The form factor and contact density of a donor with a central-cell attraction, for l = 0

One particle moves in the 3D continuum with H = −½∇² + V, where V = −1/r − exp(−r)/(4r). Its lowest state with angular momentum l = 0 is ψ, with energy E₀. Enclose the form factor F = ⟨sin(qr)/(qr)⟩ at q = 1 and the contact density 2π|ψ(0)|², using trial functions that are exp(−κr) times a polynomial of n terms. Bounds are rounded outwards. Widths are taken from the printed bounds; other table entries, intermediate steps and diagnostics use unrounded values.

The bound τ is rounded up, except where it multiplies another number. The table's energies E and the margin after “within” are rounded up too.

The exponential is at most 1, so V ≥ −5/(4r), and the second l = 0 level is at least that Coulomb problem's, β = −25/128.

Take the radial trial function φ = g = exp(−5r/4). Averages over the density g²r² are [rᵏ exp(−μr)] = (125/16)(k + 2)!/(5/2 + μ)^(k + 3). Hφ = hg, with h = 1/(4r) − 25/32 − exp(−r)/(4r). So E = [h] = 5/16 − 25/32 − 125/784 = −985/1568 ≈ −0.62819, and [h²] = 25/128 − 125/256 + 625/1024 − 125/448 + 3125/12544 + 125/1152 = 178825/451584 ≈ 0.395995, which before rounding leaves the variance σ² ≈ 0.0013738. By Temple and Eckart, φ's angle to ψ has tan θ ≤ τ = σ/(β − E) = 0.037065/0.43288 ≈ 0.08563.

Expanding ⟨ψ|A|φ⟩ about either state shows that their means differ by at most τ(Δ + Δ_ψ), where Δ and Δ_ψ are the standard deviations of A in φ and ψ. For A = sin(r)/(r), φ has ⟨A⟩ = 625/841 ≈ 0.7432 and ⟨A²⟩ = 25/41, so Δ = 0.2397. The gap limits ψ's spread: Aψ's excited part has the energy ½⟨A′²⟩, so Δ_ψ² ≤ ⟨A′²⟩/(2(β − E)) ≤ 0.5374², as |A′| ≤ 1/2. So ⟨A⟩ ≤ 0.7432 + 0.08563×(0.2397 + 0.5374) ≈ 0.8098, and likewise ⟨A⟩ ≥ 0.676.

Schwinger's identity gives 2π|ψ(0)|² = ⟨V′⟩, so take A = V′ = 1/r² + (1/(4r²) + 1/(4r)) exp(−r), which lies between 0 and 5/(4r²) ≤ 10T by Hardy's inequality. For l = 0, the kinetic energy T obeys T/2 − 5/(4r) ≥ −25/16, so T ≤ 2(H + 25/16). The error δ = φ − ψ cos θ has ‖δ‖² ≤ τ²/(1 + τ²) = 0.00728 and, by Temple, ⟨δ|H − E₀|δ⟩ = E − E₀ ≤ σ²/(β − E) = 0.003174. So ⟨δ|T|δ⟩ ≤ 2(0.00317 + 0.00728×0.9343) ≈ 0.0200. In φ, ⟨A⟩ = 6025/1568 ≈ 3.842, and since √⟨A⟩ is a norm, cos θ √⟨A⟩ in ψ is within 0.447 of 1.960. That gives [2.29, 5.84] for 2π|ψ(0)|².

Each row takes the round κ with the least τ, in a range set by a numerical estimate of ⟨r⟩, with round coefficients up to n = 2 and Ritz vectors beyond, all evaluated in exact rationals. The times leave out the search:
n | κ | ms | E | σ | τ | F in φ | in ψ | ⟨V′⟩ in φ | in ψ
1 | 5/4 | 0.5 | −0.628188 | 0.0371 | 0.0857 | 0.7432 | [0.676, 0.810] | 3.842 | [2.29, 5.84]
2 | 5/4 | 1 | −0.628970 | 0.0273 | 0.0629 | 0.7367 | [0.687, 0.786] | 3.721 | [2.56, 5.12]
3 | 4/3 | 2 | −0.629677 | 0.00289 | 0.00666 | 0.7207 | [0.715, 0.726] | 3.563 | [3.43, 3.70]
4 | no smaller τ found | – | – | – | – | – | – | – | –
6 | 7/5 | 5 | −0.629677 | 0.000221 | 0.000510 | 0.72070 | [0.72029, 0.72111] | 3.564 | [3.554, 3.575]
8 | 3/2 | 7 | −0.629677 | 1.67×10⁻⁵ | 3.86×10⁻⁵ | 0.720698 | [0.720667, 0.720729] | 3.5642 | [3.5634, 3.5650]
12 | 8/5 | 13 | −0.629677 | 1.33×10⁻⁷ | 3.07×10⁻⁷ | 0.72069759 | [0.72069735, 0.72069784] | 3.564204 | [3.564198, 3.564211]

The last intervals are 6.8×10⁻⁵% and 0.00036% of their middles wide. Finite differences (uncertified) give F = 0.7207 and 2π|ψ(0)|² = 3.564, and the rest of the spectrum from −0.137, so β keeps 88% of the gap. The worked φ's true tan θ is 0.046, against 0.086. For F, the true Δ_ψ is 0.257, against the last row's bound of 0.537. The worked φ's own value at the origin would give 3.906, and its ⟨V′⟩ is 3.842.